Three-photon Rabi model: can a converged truncation be trusted?

A doublet (σz = ±1, σ₊ = σ₋† = |↑⟩⟨↓|) couples to an untruncated oscillator a. In units of a's quantum,
H = a†a + 0.5σz + 0.04(a³ + a†³)(σ₊ + σ₋).
Among the states that H connects to |0,↓⟩ (no quanta), the lowest level seems to settle when a few are kept. Is that plateau the sector's ground energy?

Bounds are rounded outwards (lower ones down, upper ones up).

a³σ₊ annihilates |0,↓⟩, and a†³σ₊ and a†³σ₋ alternately generate |0,↓⟩, |3,↑⟩, |6,↓⟩, |9,↑⟩, |12,↓⟩, …. In this chain d(n) = ⟨n|H|n⟩ and β(n) = ⟨n−1|H|n⟩², counting sites from 0.
|6j,↓⟩: d(2j) = 6j − 0.5, β(2j) = 0.0016(6j)(6j−1)(6j−2).
|6j+3,↑⟩: d(2j+1) = (6j+3) + 0.5 = 6j + 3.5, β(2j+1) = 0.0016(6j+3)(6j+2)(6j+1).
Thus d = −0.5, 3.5, 5.5, 9.5, 11.5, 15.5, 17.5, 21.5, … and β = 0, 0.0096, 0.192, 0.8064, 2.112, 4.368, 7.8336, 12.768, ….

Cut after sites 1, 2, 3, 4, 6 and 8, the chain gives the upper bounds −0.50239856, −0.50241787, −0.50241813, −0.50241814, −0.50241814 and −0.50241814.

Further along, a flat wave of alternating sign has about this energy:
n | (d(n) + d(n+1))/2 | β(n+1) | β(n+2) | mean d minus both √β
2 | 7.5 | 0.8064 | 2.112 | 5.15
4 | 13.5 | 4.368 | 7.8336 | 8.61
10 | 31.5 | 52.3776 | 68.544 | 16.0
20 | 61.5 | 381.2256 | 439.296 | 21.0
40 | 121.5 | 2905.1616 | 3124.8 | 11.7
100 | 301.5 | 44069.2896 | 45395.712 | −121
200 | 601.5 | 349066.5696 | 354311.232 | −585
400 | 1201.5 | 2778645.1296 | 2799502.272 | −2139
1000 | 3001.5 | 43286452.8096 | 43416355.392 | −10167

Far out, d grows as 6j and √β as √0.3456·j^(3/2). Put the amplitudes 1, −1, … on the 2 sites from n = 2j, which have one link between them. The energy is (Σd − 2Σ√β)/2:
j | Σd | Σ√β ≥ | energy ≤
20 | 243 | 53.89 | 67.7
100 | 1203 | 590.81 | 10.7
200 | 2403 | 1666.92 | −465.4
400 | 4803 | 4708.89 | −2307.3
2000 | 24003 | 52594.51 | −40593.0
Its leading term is (0 − 2·√0.3456/2)j^(3/2) ≈ −0.588j^(3/2), which tends to −∞. So H has no lower bound in this sector, and −0.50241814 is not a ground-state energy.

Longer cuts give −0.50241814 after site 42, −17.8 after site 70 and −231 after site 140.